Energy bounds for the spin-½ XX chain with bonds from the substitution A → AAB, B → BAA

An infinite chain has spins Sₙ of length ½ (ħ = 1). A bond of type A adds SˣₙSˣₙ₊₁ + SʸₙSʸₙ₊₁ to H, and one of type B adds 0.5 (SˣₙSˣₙ₊₁ + SʸₙSʸₙ₊₁). The letters are those of the infinite word that A → AAB, B → BAA generates. Bound the ground-state energy per site, e.

Bounds are rounded outwards (lower ones down, upper ones up). Gaps come from the printed bounds.

The word begins AABAABBAAAABAABBAABAAAAB. The letter counts transform by [[2, 2], [1, 1]], with leading eigenvalue 3, so A and B have frequencies 2/3 and 1/3. Counting longer words in the substituted ones gives theirs likewise. Share each term equally among the windows of three spins that hold it. H is the sum of the windows' operators, so e is at least the mean of their lowest levels.

bonds | frequency | operator | lowest level
AA | 5/12 | 0.5 (Sˣ₁Sˣ₂ + Sʸ₁Sʸ₂) + 0.5 (Sˣ₂Sˣ₃ + Sʸ₂Sʸ₃) | −√2/4 ≈ −0.35355
AB | 1/4 | 0.5 (Sˣ₁Sˣ₂ + Sʸ₁Sʸ₂) + 0.25 (Sˣ₂Sˣ₃ + Sʸ₂Sʸ₃) | −√5/8 ≈ −0.27951
BA | 1/4 | 0.25 (Sˣ₁Sˣ₂ + Sʸ₁Sʸ₂) + 0.5 (Sˣ₂Sˣ₃ + Sʸ₂Sʸ₃) | −√5/8 ≈ −0.27951
BB | 1/12 | 0.25 (Sˣ₁Sˣ₂ + Sʸ₁Sʸ₂) + 0.25 (Sˣ₂Sˣ₃ + Sʸ₂Sʸ₃) | −√2/8 ≈ −0.17678

So e ≥ −0.3018.

On four spins equal shares give −0.3136. Shares may depend on the word, if they still add up along the chain. These optimized and rounded ones do better:

bonds | frequency | operator | lowest level
AAA | 1/6 | 0.3 (Sˣ₁Sˣ₂ + Sʸ₁Sʸ₂) + 0.4 (Sˣ₂Sˣ₃ + Sʸ₂Sʸ₃) + 0.3 (Sˣ₃Sˣ₄ + Sʸ₃Sʸ₄) | −√13/10 ≈ −0.3606
AAB | 1/4 | 0.3 (Sˣ₁Sˣ₂ + Sʸ₁Sʸ₂) + 0.4 (Sˣ₂Sˣ₃ + Sʸ₂Sʸ₃) | −0.25
ABA | 1/6 | 0.3 (Sˣ₁Sˣ₂ + Sʸ₁Sʸ₂) + 0.5 (Sˣ₂Sˣ₃ + Sʸ₂Sʸ₃) + 0.3 (Sˣ₃Sˣ₄ + Sʸ₃Sʸ₄) | −√61/20 ≈ −0.3905
ABB | 1/12 | 0.3 (Sˣ₁Sˣ₂ + Sʸ₁Sʸ₂) + 0.4 (Sˣ₂Sˣ₃ + Sʸ₂Sʸ₃) + 0.1 (Sˣ₃Sˣ₄ + Sʸ₃Sʸ₄) | −√2/5 ≈ −0.2828
BAA | 1/4 | 0.4 (Sˣ₂Sˣ₃ + Sʸ₂Sʸ₃) + 0.3 (Sˣ₃Sˣ₄ + Sʸ₃Sʸ₄) | −0.25
BBA | 1/12 | 0.1 (Sˣ₁Sˣ₂ + Sʸ₁Sʸ₂) + 0.4 (Sˣ₂Sˣ₃ + Sʸ₂Sʸ₃) + 0.3 (Sˣ₃Sˣ₄ + Sʸ₃Sʸ₄) | −√2/5 ≈ −0.2828

So e ≥ −0.2974.

On five spins equal shares give −0.2901. These optimized and rounded ones do better:

bonds | frequency | operator | lowest level
AAAA | 1/12 | 0.18 (Sˣ₁Sˣ₂ + Sʸ₁Sʸ₂) + 0.32 (Sˣ₂Sˣ₃ + Sʸ₂Sʸ₃) + 0.32 (Sˣ₃Sˣ₄ + Sʸ₃Sʸ₄) + 0.18 (Sˣ₄Sˣ₅ + Sʸ₄Sʸ₅) | −(9 + √593)/100 ≈ −0.3335
AAAB | 1/12 | 0.18 (Sˣ₁Sˣ₂ + Sʸ₁Sʸ₂) + 0.38 (Sˣ₂Sˣ₃ + Sʸ₂Sʸ₃) + 0.58 (Sˣ₃Sˣ₄ + Sʸ₃Sʸ₄) + 0.18 (Sˣ₄Sˣ₅ + Sʸ₄Sʸ₅) | −(9 + √1283)/100 ≈ −0.4482
AABA | 1/6 | 0.12 (Sˣ₁Sˣ₂ + Sʸ₁Sʸ₂) + 0.2 (Sˣ₂Sˣ₃ + Sʸ₂Sʸ₃) + 0.06 (Sˣ₃Sˣ₄ + Sʸ₃Sʸ₄) + 0.04 (Sˣ₄Sˣ₅ + Sʸ₄Sʸ₅) | −0.1442
AABB | 1/12 | 0.12 (Sˣ₁Sˣ₂ + Sʸ₁Sʸ₂) + 0.24 (Sˣ₂Sˣ₃ + Sʸ₂Sʸ₃) + 0.22 (Sˣ₃Sˣ₄ + Sʸ₃Sʸ₄) + 0.1 (Sˣ₄Sˣ₅ + Sʸ₄Sʸ₅) | −0.2268
ABAA | 1/6 | 0.04 (Sˣ₁Sˣ₂ + Sʸ₁Sʸ₂) + 0.08 (Sˣ₂Sˣ₃ + Sʸ₂Sʸ₃) + 0.2 (Sˣ₃Sˣ₄ + Sʸ₃Sʸ₄) + 0.12 (Sˣ₄Sˣ₅ + Sʸ₄Sʸ₅) | −0.1493
ABBA | 1/12 | 0 | 0
BAAA | 1/12 | 0.18 (Sˣ₁Sˣ₂ + Sʸ₁Sʸ₂) + 0.58 (Sˣ₂Sˣ₃ + Sʸ₂Sʸ₃) + 0.38 (Sˣ₃Sˣ₄ + Sʸ₃Sʸ₄) + 0.18 (Sˣ₄Sˣ₅ + Sʸ₄Sʸ₅) | −(9 + √1283)/100 ≈ −0.4482
BAAB | 1/6 | 0.18 (Sˣ₁Sˣ₂ + Sʸ₁Sʸ₂) + 0.64 (Sˣ₂Sˣ₃ + Sʸ₂Sʸ₃) + 0.64 (Sˣ₃Sˣ₄ + Sʸ₃Sʸ₄) + 0.18 (Sˣ₄Sˣ₅ + Sʸ₄Sʸ₅) | −(9 + √2129)/100 ≈ −0.5514
BBAA | 1/12 | 0.1 (Sˣ₁Sˣ₂ + Sʸ₁Sʸ₂) + 0.22 (Sˣ₂Sˣ₃ + Sʸ₂Sʸ₃) + 0.24 (Sˣ₃Sˣ₄ + Sʸ₃Sʸ₄) + 0.12 (Sˣ₄Sˣ₅ + Sʸ₄Sʸ₅) | −0.2268

So e ≥ −0.2812.

From above, cut the chain into blocks in symmetrized ground states, so that cut bonds average to zero. For example, open blocks have ground energies −0.500 for A, −0.250 for B, −1.118 for AAA, −0.901 for AAB, −1.031 for ABA and −0.791 for ABB. Optimized cuts give e ≤ −0.208 for blocks of up to 2 spins, −0.241 for 4, −0.253 for 6, −0.258 for 8, −0.260 for 10, −0.263 for 12 and −0.263 for 14. With up to six, the main blocks are AABAA (44% of the spins), AABBA (22%) and BAAAA (11%). After 6 substitutions A and B become blocks of 729 and 729 spins that tile the chain with the frequencies of A and B. On them, matrix-product states of bond dimension 16 have energies of at most −196.11 and −196.20, so the mean energy over the mean length gives e ≤ −0.269.

In the optimized lower bounds below, each window may pass to the next any operator on their common spins, which can beat the shares printed above. A gap is the distance to −0.269, as a fraction of |e| ≈ 0.269.

spins | words | equal shares | gap | optimized | gap | time
3 | 4 | −0.3018 | 12% | −0.3018 | 12% | 0.1 s
4 | 6 | −0.3136 | 17% | −0.297 | 10% | 0.4 s
5 | 9 | −0.2901 | 7.8% | −0.281 | 4.5% | 0.9 s
6 | 12 | −0.295 | 9.7% | −0.280 | 4.1% | 3 s

Hence −0.280 ≤ e ≤ −0.269. The lower bound comes from the optimized windows of six spins in this table, by a separate certificate that is not printed.